Bounds on the lowest ²Σ⁺ and ⁴Π levels of BeHe₂⁵⁺ (line, R = 0.6 bohr)

Three electrons move in the continuum around fixed nuclei: Be, He(1) and He(2) lie on a line in that order, with spacing R, where R = 0.6. In atomic units Ĥ = h₁ + h₂ + h₃ + 1/r₁₂ + 1/r₁₃ + 1/r₂₃, with h = −∇²/2 − 4/r_Be − 2/r_He(1) − 2/r_He(2). Energies omit the nuclear repulsion, 4/0.6 + 8/0.6 + 8/1.2 ≈ 26.667. The point group is C∞v, of whose rotations about the z axis only multiples of 45° are used to sort the states. In each of the sectors ²Σ⁺ (totally symmetric) and ⁴Π (transforming like x), the levels are E₀ ≤ E₁ ≤ …, with each multiplet counted once. Enclose E₀.

Bounds are rounded outwards (lower ones and ρ down, upper ones up). Percentage gaps come from the printed numbers.

The simplest bound unites the centres. With the hydrogen-like g_A = −∇²/2 − 8/r_A, h = (1/2)g_Be + (1/4)g_He(1) + (1/4)g_He(2), so dropping the repulsion and filling each g's shells gives at least −72 for doublets (1s² 2s) and −48 for quartets (1s 2s 2p). The states of h below −1.51 are counted by the eigenvalues above 1 of its Birman–Schwinger kernel. Expanding that in 1950 Sturmians, with a bound on the rest, shows that eigenvalue number 31 is at most 0.98, so there are only 30: 10×σ + 6×π + 3×δ + φ. Gaussian orbitals |i⟩ approximate those, and 3×σ + 2×π more allow for correlation. Bounds on their residuals prove h ≥ Σ eᵢ|i⟩⟨i| − 1.51(1 − P), where P projects on all 37. These are the main ones used below, with their radius about the centre of charge, their mean inverse distance from each kind of centre (which shows where they sit) and their e:

orbital | √⟨r²⟩ | ⟨1/r_Be⟩ | ⟨1/r_He(1)⟩ | ⟨1/r_He(2)⟩ | e
1σ | 0.541 | 3.74 | 2.08 | 0.99 | −13.388
2σ | 0.720 | 1.69 | 2.23 | 2.09 | −8.920
1π | 0.963 | 1.27 | 1.29 | 0.94 | −5.735
3σ | 1.16 | 1.17 | 1.49 | 1.39 | −5.156
4σ | 1.3 | 1.24 | 0.96 | 1.04 | −4.478
2π | 1.4 | 0.87 | 0.87 | 0.90 | −3.605
1δ | 1.6 | 0.72 | 0.74 | 0.65 | −3.130
3π | 2.1 | 0.66 | 0.67 | 0.55 | −2.857
4π | 2.3 | 0.53 | 0.53 | 0.55 | −2.075
1φ | 2.5 | 0.46 | 0.46 | 0.44 | −1.899

Without repulsion a configuration has its bare energy, the sum of its e. Bazley's projection restores part of the repulsion: by Cauchy–Schwarz, 1/r₁₂ is at least the operator that is (Q r₁₂ Q)⁻¹ on a set Q of orbital pairs and 0 elsewhere. One use of it is to split Ĥ into pairs, as half the sum of hᵢ + hⱼ + 2/rᵢⱼ. Each term is then above −20.140 (³Σ⁺) as a triplet and −22.806 (¹Σ⁺) as a singlet. That gives (3/4)(−20.140 − 22.806) ≥ −32.210 for doublets, which have on average 3/2 pairs of each kind, and (3/2)(−20.140) ≥ −30.210 for quartets, whose three pairs are all triplets. With the three projected repulsions kept together, a state with an electron outside P is only known to lie above the other two electrons' bound plus that electron's −1.51. That is a ceiling on the bounds, at −24.707 − 1.51 = −26.217 for doublets and −21.202 − 1.51 = −22.712 for quartets. With all pairs in Q, the sectors with the lowest bounds are:

sector | lowest configuration | bare | configurations | E₀ ≥
²Σ⁺ | (1σ)² 2σ | −13.388 − 13.388 − 8.920 = −35.696 | 1933 | −31.243
²Π | (1σ)² 1π | −13.388 − 13.388 − 5.735 = −32.511 | 2816 | −28.335
²Δ | (1σ)² 1δ | −13.388 − 13.388 − 3.130 = −29.906 | 2081 | −26.569
²Φ | (1σ)² 1φ | −13.388 − 13.388 − 1.899 = −28.675 | 1402 | ceiling
⁴Π | 1σ 2σ 1π | −13.388 − 8.920 − 5.735 = −28.043 | 1313 | −24.968
⁴Σ⁺ | 1σ 2σ 3σ | −13.388 − 8.920 − 5.156 = −27.464 | 797 | −24.576
⁴Δ | 1σ 2σ 1δ | −13.388 − 8.920 − 3.130 = −25.438 | 955 | −23.087
⁴Σ⁻ | 1σ (1π)² | −13.388 − 5.735 − 5.735 = −24.858 | 667 | ceiling
⁴Φ | 1σ 2σ 1φ | −13.388 − 8.920 − 1.899 = −24.207 | 634 | ceiling

The next bare energies in ²Σ⁺ are (1σ)² 3σ at −31.932, (1σ)² 4σ at −31.254 and 1σ (2σ)² at −31.228. The next bare energies in ⁴Π are 1σ 2σ 2π at −25.913, 1σ 2σ 3π at −25.165 and 1σ 2σ 4π at −24.383. With Q limited to pairs of the lowest orbitals (45 s in all), the ceiling and the first two levels' bounds are:

orbitals | ²Σ⁺ ceiling | E₀ ≥ | E₁ ≥ | ⁴Π ceiling | E₀ ≥ | E₁ ≥
2 | −26.458 | −31.700 | −30.105 | −22.817 | −27.043 | −24.913
4 | −26.447 | −31.689 | −30.094 | −22.817 | −25.221 | −24.913
5 | −26.426 | −31.598 | −29.395 | −22.771 | −25.173 | −24.867
8 | −26.392 | −31.536 | −28.467 | −22.764 | −25.132 | −24.112
13 | −26.382 | −31.509 | −28.247 | −22.757 | −25.088 | −23.461
18 | −26.368 | −31.481 | −28.197 | −22.750 | −25.078 | −23.439
30 | −26.360 | −31.465 | −28.177 | −22.746 | −25.058 | −23.420
33 | −26.312 | −31.379 | −28.121 | −22.738 | −25.032 | −23.391
37 | −26.217 | −31.243 | −27.955 | −22.712 | −24.968 | −23.361

For a normalized ψ of K symmetrized correlated Gaussians, λ = ⟨Ĥ⟩ is an upper bound and r = (Ĥ − λ)ψ is the residual. If λ < ρ ≤ E₁, then (Ĥ − E₀)(Ĥ − ρ) ≥ 0, which gives Temple's E₀ ≥ λ − ‖r‖²/(ρ − λ). Even with half its kinetic energy, h is certified to stay above −23. So with T the electrons' kinetic energy and any s > 0, Ĥ + c ≥ (T + s)/2 for c = 69 + s/2. Dividing the product by Ĥ + c discounts the residual's short wavelengths, and gives the weighted bound E₀ ≥ λ − μ(ρ + c)/(ρ − λ) for a certified μ ≥ 2⟨r|(T + s)⁻¹|r⟩. Both norms are rounded up far enough to cover the rounding of λ.

²Σ⁺ has ρ = −27.955, s = 20 and c = 79:

K | λ | ‖r‖² | μ | Temple's bound | weighted bound | seconds
4 | −30.319 | 101 | 0.713 | −73.1 | −45.715 | 0.3
8 | −30.686 | 88.6 | 0.395 | −63.2 | −38.069 | 0.7
16 | −30.848 | 64.0 | 0.172 | −53.0 | −33.883 | 1.5
32 | −30.920 | 37.7 | 0.0608 | −43.7 | −31.967 | 3.8
64 | −30.946 | 22.4 | 0.0186 | −38.44 | −31.264 | 13
128 | −30.9528 | 11.1 | 0.00443 | −34.66 | −31.0283 | 47
256 | −30.9544 | 6.61 | 0.000985 | −33.16 | −30.9712 | 170

In the last row ρ − λ = 2.9994, so the weighted bound subtracts 0.000985·51.045/2.9994 ≤ 0.0168.

⁴Π has ρ = −23.361, s = 20 and c = 79 (its Gaussians also reach ⁴Φ, which Bazley's bound puts above −22.712):

K | λ | ‖r‖² | μ | Temple's bound | weighted bound | seconds
2 | −23.991 | 93.9 | 0.915 | −173.1 | −104.801 | 0.2
4 | −24.364 | 89.6 | 0.672 | −113.7 | −61.642 | 0.5
8 | −24.667 | 62.7 | 0.296 | −72.7 | −37.278 | 1.2
16 | −24.810 | 39.9 | 0.122 | −52.4 | −29.495 | 3.1
32 | −24.868 | 26.7 | 0.0418 | −42.6 | −26.412 | 8.6
64 | −24.886 | 15.8 | 0.0140 | −35.3 | −25.397 | 25
128 | −24.891 | 9.63 | 0.00344 | −31.19 | −25.017 | 93

In the last row ρ − λ = 1.530, so the weighted bound subtracts 0.00344·55.639/1.530 ≤ 0.126.

Here are the lower bounds together. In brackets is each one's gap to the best upper bound, relative to the ionization energy (the ion's ground energy, from a separate trial function, less this level's upper bound: −24.516 + 30.954 = 6.438 for ²Σ⁺) and the mean electron repulsion (2.974 for ⁴Π).

method | ²Σ⁺ | ⁴Π
united centres | −72 (638%) | −48 (777%)
bare | −35.696 (74%) | −28.043 (106%)
pairs | −32.210 (20%) | −30.210 (179%)
Bazley, 37 orbitals | −31.243 (4.5%) | −24.968 (2.6%)
Temple | −33.16 (34%) | −31.19 (212%)
weighted | −30.9712 (0.26%) | −25.017 (4.2%)
E₀ ∈ | [−30.9712, −30.9544] | [−24.968, −24.891]

⁴Π − ²Σ⁺ is in [5.9864, 6.0802], and the first row whose bound on ⁴Π proves that order is "bare". Adding at least 26.666 for the centres puts ²Σ⁺ above −4.306, at least 11.291 above separated ground-state Be²⁺ + He⁺ + He²⁺ (at most −(4 − 5/16)² − 2 ≤ −15.597, by a screened 1s² trial function). Adding at least 26.666 for the centres puts ⁴Π above 1.698, at least 13.698 above separated ground-state Be³⁺ + He⁺ + He⁺ (−8 − 2 − 2 = −12). The lowest doublet is ²Σ⁺, as the same methods give ²Π ≥ −28.335, ²Δ ≥ −26.569 and at least −26.217 in every other sector. The lowest quartet is ⁴Π, as the same methods give ⁴Σ⁺ ≥ −24.576, ⁴Δ ≥ −23.087 and at least −22.712 in every other sector. The last trial functions have these means, which are not bounds (Σ runs over the electrons or their pairs, and equivalent centres are averaged):

state | kinetic energy | r₁₂ | Σ1/rᵢⱼ | Σ1/r_Be | Σ1/r_He(1) | Σ1/r_He(2)
²Σ⁺ | 18.935 | 0.916 | 4.440 | 8.451 | 6.023 | 4.241
⁴Π | 16.169 | 1.18 | 2.974 | 6.377 | 5.229 | 4.035